N-representability conditions beyond T1 and T2: 8 electrons in 6 orbitals of triplet formaldehyde oxide with its C–O2–O3 angle at 160°

Triplet formaldehyde oxide (CH₂O₂, SMILES C=[O+][O-], with its heavy atoms numbered from the left), with its C–O2–O3 angle set to 160°. Its heavy atoms lie in the xy plane. Bond lengths in Å: O2–O3 1.33. We keep 8 electrons in 6 atom-centred combinations of ROHF/cc-pVDZ orbitals of the triplet, and freeze the other 16. They are 1 = sp(O2→O3), 2 = sp(O3→O2), 3 = pz(O2), 4 = pz(O3), 5 = p(O3), 6 = p(C).

H = Σ h_pq E_pq + ½ Σ (pq|rs)(E_pq E_rs − δ_qr E_ps), where E_pq = a_p†a_q + b_p†b_q, and a and b annihilate up and down electrons. Our bounds are for this finite model, defined by these rounded integrals, with h_pq = h_qp, (pq|rs) = (qp|rs) = (rs|pq) and all others zero. Repulsion integrals under 2 were replaced by their mean field. All energies are in millihartree.
h11 = −4517, h22 = −4581, h33 = −3904, h44 = −4197, h55 = −4172, h66 = −2314, h12 = −436, h15 = −14, h16 = 58, h25 = −15, h26 = 4, h34 = −104, h56 = 45
(11|11) = 998, (11|22) = 539, (11|33) = 767, (11|44) = 429, (11|55) = 429, (11|66) = 370, (22|22) = 972, (22|33) = 414, (22|44) = 788, (22|55) = 781, (22|66) = 231, (33|33) = 780, (33|44) = 355, (33|55) = 350, (33|66) = 370, (44|44) = 828, (44|55) = 739, (44|66) = 208, (55|55) = 815, (55|66) = 208, (66|66) = 537
(12|12) = 14, (13|13) = 65, (14|14) = 2, (15|15) = 3, (16|16) = 12, (23|23) = 2, (24|24) = 60, (25|25) = 59, (26|26) = 2, (34|34) = 3, (36|36) = 6, (45|45) = 41
(11|12) = 5, (11|15) = 3, (11|16) = 18, (11|34) = 6, (11|56) = −3, (22|15) = 4, (22|16) = 5, (22|25) = 6, (22|56) = −4, (33|12) = −4, (33|15) = 2, (33|16) = 8, (33|26) = −2, (44|12) = −15, (44|15) = 4, (44|16) = 3, (44|25) = 5, (44|34) = −7, (55|12) = −14, (55|15) = 4, (55|16) = 2, (55|25) = 7, (55|34) = −6, (66|12) = 6, (66|15) = −2, (66|16) = −2, (66|25) = −2, (66|26) = −9, (66|34) = −3, (66|56) = 3
(12|34) = 4, (13|14) = 6, (13|24) = 13, (13|36) = −4, (14|23) = 2, (15|16) = −2, (16|25) = −5, (23|24) = 4, (25|26) = −2

We want a narrow window on the energy E of the lowest triplet. What should we reach for if even the three-index conditions T1 and T2 aren't enough? The variational 2-RDM (two-electron reduced density matrix) lower bound, or bootstrap, is a semidefinite program. Its unknowns are the one- and two-body moments (expectation values), and it minimizes ⟨H⟩ under conditions that the true state meets. The moments that it finds, the minimizer, need not be those of any state. They can be taken real, and averaged over spin rotations and the changes of orbitals' signs that leave H unchanged. For an open shell, averaging over rotations makes the program smaller but the bound weaker. We start with the sum rules ⟨N⟩ = 8, ⟨E_pq N⟩ = 8⟨E_pq⟩ and ⟨S²⟩ = 2, and with ⟨O†O⟩ ≥ 0 for every O that removes two electrons (the P condition), adds two (Q) or moves one (G). Once we have added the three-index conditions, we set a target for the gap. At each step we try several further conditions, and keep the cheapest that meets the target, or else the cheapest that gains at least two thirds as much as the best.

For orbital 1, say, α1 = a1†a1, β1 = b1†b1, α1′ = 1 − α1, n1 = E11, m1 = 2 − n1, q1 = n1 − 1, S1 is its spin, and s1 projects on single occupation. A configuration lists the number of electrons in each orbital. The upper bound comes from a trial state, here the lowest triplet eigenvector, at −19126.506. Its main configurations, with their weights rounded down, are 112121 45.7%, 202121 18.1%, 022121 11.5%, 201221 9.7%, 111221 9.6%, 021221 1.1%. Numbers are computed in floating point unless they are called proved. Proved bounds are rounded outwards. Unproved energies and gains can be off by 1 in their last digit, as we round them so that they add up. Working uses the printed numbers, an expectation value given without working uses the unrounded moments, and a 0 may be a small number rounded.

P, Q and G give −19133.180, which leaves a gap of 6.674. We show a few of the moments, rounded, in units of 10⁻⁴. We mostly pick ones that differ a lot from the trial state's, or that a test below depends on.
moment | meaning | trial state | minimizer
q1q4 | excess electrons in sp(O2→O3) times excess electrons in pz(O3) | 895 | 962
S1·S4 | spin correlation of sp(O2→O3) and pz(O3) | −216 | −481
S2·S4 | spin correlation of sp(O3→O2) and pz(O3) | 254 | 520
S2·S6 | spin correlation of sp(O3→O2) and p(C) | 167 | 257
E65 | an electron from p(O3) to p(C) | −1177 | −1302
E25² | a pair from p(O3) to sp(O3→O2) | −341 | −584
E21q4 | an electron from sp(O2→O3) to sp(O3→O2), times excess electrons in pz(O3) | 1913 | 2082
Against the trial state, the minimizer changes the terms of H that move no electrons by −9.21. Among the others, it saves most on moving a pair from p(O3) to sp(O3→O2) (−1.43), then an electron from p(O3) to p(C) (−1.03), then an electron from sp(O2→O3) to p(C) (−0.98).

Erdahl's T1 condition is ⟨O†O + OO†⟩ ≥ 0 for any sum O of products of three annihilators. The three-body terms cancel. T2 is like T1, but for products of a creator followed by two annihilators. The negative eigenvalues of the whole T1 matrix, over spin orbitals, add up to −462 in those units, with most weight on products of the orbitals 124 (12%), 123 (12%), 112 (10%) and 244 (9%). Those of T2 add up to −3637, led by 2†12 (5%), 4†12 (5%), 1†12 (4%) and 2†24 (3%).

To find the numbered tests, we scan thousands of simple inequalities at the minimizer, and pick a few that it breaks, favouring short ones with a large estimated gain.

(1) This tests the amplitude for moving an electron from sp(O2→O3) to sp(O3→O2) with the T2 operators u = b1†a4b4, v = b2†a4b4 and w = b6†a4b4, writing (u,v) for ⟨u†v + vu†⟩.
(u,u) = ⟨β1′α4β4 + β1α4′β4′⟩ = ⟨½ − ½ s4 − ½ q1q4⟩ = 5000 − ½(7733) − ½(962) = 652.5
(v,v) = ⟨β2′α4β4 + β2α4′β4′⟩ = ⟨½ − ½ s4 − ½ q2q4⟩ = 5000 − ½(7733) − ½(−924) = 1595.5
(w,w) = ⟨α4β4β6′ + α4′β4′β6⟩ = ⟨½ − ½ s4 − ½ q4q6⟩ = 5000 − ½(7733) − ½(125) = 1071
(u,v) = ⟨b2†b1 − b2†b1α4 − b2†b1β4⟩ = ⟨−½ E21q4⟩ = −½(2082) = −1041
(u,w) = ⟨b6†b1 − b6†b1α4 − b6†b1β4⟩ = ⟨−½ E61q4⟩ = −½(−251) = 125.5
(v,w) = ⟨b6†b2 − b6†b2α4 − b6†b2β4⟩ = ⟨−½ E62q4⟩ = −½(76) = −38
For O = 11u + 7v − w, (O,O) = 121(652.5) + 49(1595.5) + 1071 + 154(−1041) − 22(125.5) − 14(−38) = −4340, which is impossible. The trial state gives 2593.

T2′ extends T2 by letting each of its two squares add its own single annihilators, on any of the same orbitals, to O.
Adding all of T1, which costs 2695, leaves 4.708. Adding all of T2′ as well, which costs 30201, leaves 0.407.

Step 1. Together they give −19126.913, which leaves a gap of 0.407. We set a target of 0.04.
moment | meaning | trial state | minimizer
m5 | holes in p(O3) | 184 | 209
q4m5 | excess electrons in pz(O3) times holes in p(O3) | 78 | 106
S5·S6 | spin correlation of p(O3) and p(C) | −13 | −26
E61 | an electron from sp(O2→O3) to p(C) | −1467 | −1477
E65 | an electron from p(O3) to p(C) | −1177 | −1216
Against the trial state, the minimizer changes the terms of H that move no electrons by −0.70. Among the others, it saves most on moving an electron from p(O3) to p(C) (−0.32), then an electron from sp(O2→O3) to p(C) (−0.19).

We can ask that a few orbitals have a positive reduced density matrix, with only the electron numbers and spins that the other orbitals can complete. Its higher moments are new unknowns, shared with any other condition on those orbitals. Three-positivity is ⟨O†O⟩ ≥ 0 for every O with terms of degree one and three, with the three-body moments as new unknowns.
A condition's cost is its number of Lagrange multipliers: one for an equation or inequality, and r(r + 1)/2 for each spin block with r rows, which makes 2034 for P, Q and G. Its least eigenvalue is that of its matrix at the current minimizer, in the moments' units, with a row for each distinct product of operators. Its gain is the rise in the bound when we add it and solve again. A density matrix has a row for each allowed state. Higher moments are chosen to make the least eigenvalue as large as possible, even where kept conditions share them.
To search for good orbitals for a type and size of condition, we find its least eigenvalue on up to 20 sets, and try those where it is lowest.
condition | cost | least eigenvalue | gain
density matrix of {1,2,6} | 77 | −0.17 | 0.004
density matrix of {1,2,3,4} | 426 | −0.17 | 0.030
density matrix of {1,2,4,6} | 426 | −0.16 | 0.091
density matrix of {1,2,5,6} | 426 | −0.33 | 0.103
density matrices of all triples | 1540 | −0.22 | 0.036
three-positivity on {1,2,3,4} | 5732 | −1.1 | 0.011
three-positivity on {1,2,3,5,6} | 21330 | −1.6 | 0.213
three-positivity on {1,2,4,5,6} | 21330 | −1.7 | 0.263
We keep three-positivity on {1,2,4,5,6}, and the gap falls to 0.144.

Step 2. The unit is now 10⁻⁵.
moment | meaning | trial state | minimizer
m5 | holes in p(O3) | 1837 | 1953
S1·S3 | spin correlation of sp(O2→O3) and pz(O2) | 148 | 187
S2·S3 | spin correlation of sp(O3→O2) and pz(O2) | −53 | −83
E61 | an electron from sp(O2→O3) to p(C) | −14673 | −14718
E65 | an electron from p(O3) to p(C) | −11767 | −11923

The Brillouin conditions are ⟨[H, E_pq]⟩ = 0, which holds in any eigenstate.
condition | cost | least eigenvalue | gain
Brillouin conditions | 15 | – | 0.000
density matrix of {2,3,4} | 77 | 0.02 | 0.000
density matrix of {1,2,4,6} | 426 | −0.31 | 0.018
density matrix of {1,2,5,6} | 426 | −0.71 | 0.044
density matrix of {2,3,5,6} | 426 | −0.42 | 0.031
three-positivity on {1,2,3,6} | 5732 | −0.08 | 0.001
three-positivity on {1,2,3,4,5} | 21330 | −7.1 | 0.078
three-positivity on {1,2,3,4,6} | 21330 | −5.8 | 0.079
three-positivity on {1,2,3,5,6} | 21330 | −1.2 | 0.018
The last addition has cut the gain of three-positivity on {1,2,3,5,6} from 0.213 to 0.018. We keep three-positivity on {1,2,3,4,6}, and the gap falls to 0.065.

Step 3.
moment | meaning | trial state | minimizer
m5 | holes in p(O3) | 1837 | 1901
q4m5 | excess electrons in pz(O3) times holes in p(O3) | 781 | 852
S1·S3 | spin correlation of sp(O2→O3) and pz(O2) | 148 | 162
E61 | an electron from sp(O2→O3) to p(C) | −14673 | −14691
E65 | an electron from p(O3) to p(C) | −11767 | −11845

condition | cost | least eigenvalue | gain
density matrix of {1,2,5} | 77 | 0.05 | 0.000
density matrix of {1,2,5,6} | 426 | −0.45 | 0.035
density matrix of {2,3,4,5} | 426 | −0.34 | 0.005
density matrix of {2,3,5,6} | 426 | −0.28 | 0.023
three-positivity on {1,2,3,5} | 5732 | −1.4 | 0.001
three-positivity on {1,2,3,4,5} | 21330 | −5.2 | 0.019
three-positivity on {2,3,4,5,6} | 21330 | −2.6 | 0.014
We keep the density matrix of {1,2,5,6}, and the gap falls to 0.030.

These three additions cost 43086, and meet the target. Leaving out each addition in turn would lose 0.095, 0.070 and 0.035. With our additions but without T2′, the gap would be 0.049. For the member of the multiplet with Sz = S, which S₊ annihilates, instead of the average over rotations, P, Q, G, T1 and T2′ alone would leave 0.000.

For the member of the multiplet with Sz = S, which S₊ annihilates, instead of the average over rotations, P, Q and G alone would cost 5772 and leave an energy gap of 1.119.

For the conditions that we kept, the Lagrange multipliers write H as a constant plus terms with nonnegative expectation values (a sum-of-squares certificate, too long to print). Rounding them and the trial state, checking in exact arithmetic and rounding the result outwards proves −19126.537 ≤ E ≤ −19126.506.
Evaluating the certificate in the trial state shows where the remaining gap is, rounded so as to add up: 0.011 in all of T2′, 0.006 in three-positivity on {1,2,4,5,6}, 0.012 in three-positivity on {1,2,3,4,6} and 0.001 in the density matrix of {1,2,5,6}. The other conditions have under 0.001 each.